Barta's bound for the XY model on a 15-site fragment of the triangular lattice

For 15 spins 1/2, H = Σ (−SᵢˣSⱼˣ − SᵢʸSⱼʸ) over 21 bonds: the path 1–2–…–5, the path 8–9–…–13, 1–3, 3–5, 4–6, 5–7, 6–9, 6–10, 7–11, 7–12, 8–14, 9–14, 12–15, 13–15. Bound the lowest energy E with total Sᶻ = 1/2, and the step from E to the lowest energy with Sᶻ = 3/2.

Bounds are rounded outwards (lower ones down, upper ones up) unless marked “about”, and the stars' minima are rounded down. Errors and the step's range come from the printed bounds.

Every exchange element is −1/2, though the graph has odd loops, so E ≥ min Hψ/ψ for any ψ > 0 on the 6435 configurations with 7 spins down. If a counts antiparallel bonds, ψ = 1 has Hψ/ψ = −0.5a. As a is at most 15 and averages 21×2×7×8/(15×14) = 56/5, −7.5 ≤ E ≤ −5.600.

Take ψ = tᵃ with t = 1.15. Exchanging an antiparallel bond's spins adds −½t^(the change in a) to the diagonal energy. The worst configuration at each a:
a | configurations | down spins of the worst | Hψ/ψ
15 | 288 | {1,3,6,7,8,10,13} | −½(6 + 5t⁻¹ + 4t⁻²) ≥ −6.687
14 | 615 | {1,5,6,7,8,10,13} | −½(2t + 9 + 2t⁻¹ + t⁻²) ≥ −6.898
13 | 1020 | {1,5…9,13} | −½(t² + 3t + 9) ≥ −6.887
12 | 1221 | {1,4,6,7,8,11,12} | −½(4t² + 2t + 6) ≥ −6.795
11 | 1008 | {1,2,6,7,8,11,12} | −½(t⁴ + 5t² + 3 + t⁻¹ + t⁻²) ≥ −6.494
10 | 882 | {1,2,7,8,9,11,12} | −½(t⁴ + 5t² + t + 1 + t⁻¹ + t⁻²) ≥ −6.069
9 | 696 | {1,2,7,8,10,11,12} | −½(t⁴ + 5t² + t + 2) ≥ −5.756
8 | 363 | {1,2,7,8,11,12,14} | −½(2t⁴ + 6t²) ≥ −5.717
7 | 180 | {1,2,6,8,9,10,11} | −½(t⁴ + t³ + 4t² + 1) ≥ −4.780
6 | 99 | {1,2,3,4,6,10,11} | −½(4t³ + 2t²) ≥ −4.365
5 | 48 | {1,2,3,4,6,9,10} | −½(t⁴ + t³ + 3t²) ≥ −3.619
4 | 15 | {1…5,8,14} | −½(2t⁴ + 2t²) ≥ −3.072
So E ≥ −6.898. Raising t worsens the row a = 13, and lowering it a = 14. Numerically, those values of a hold 29% and 28% of the true state's weight.

For comparison, a star of d bonds with Sᶻ = m has its lowest level at −Δ/4 − ½√((d+1)²/4 + (Δ² − 1)m²) if |m| ≤ (d − 1)/2, where Δ = 0 is the zz coupling. Its polarized states, at Δd/4, lie higher. H is half the sum of the stars of 2, 3 and 4 bonds around every site, with the minima −½√(1.5² − 1×0.5²), −4/4 and −½√(2.5² − 1×0.5²), so E ≥ ½(−6×0.708 − 6×1 − 3×1.225) = −6.9615.

The eigenvector certifies −6.28704 ≤ E ≤ −6.28703. Barta's and Rayleigh's bounds, each optimized, with parameters counted after symmetry and errors relative to that upper end:
  tᵃ (1 parameter): −6.897 (9.7%) and −6.126 (2.6%)
  a factor per bond and site (7 parameters, 0.2 s): −6.670 (6.1%) and −6.224 (1.0%)
  + pairs at distance 2 (10 parameters, 0.2 s): −6.413 (2.0%) and −6.2811 (0.094%)
  + all pairs (14 parameters, 0.3 s): −6.331 (0.70%) and −6.28606 (0.015%)
Rayleigh's best t is about 1.279, and at its unrounded value Barta's bound is about −7.6.

With 6 spins down, such functions give [−6.163, −6.0811]. So by them alone the step lies between −6.163 + 6.28606 = 0.12306 and −6.0811 + 6.331 = 0.2499. That sector's eigenvector certifies [−6.08286, −6.08285], and the two eigenvectors narrow the difference to [0.20417, 0.20419].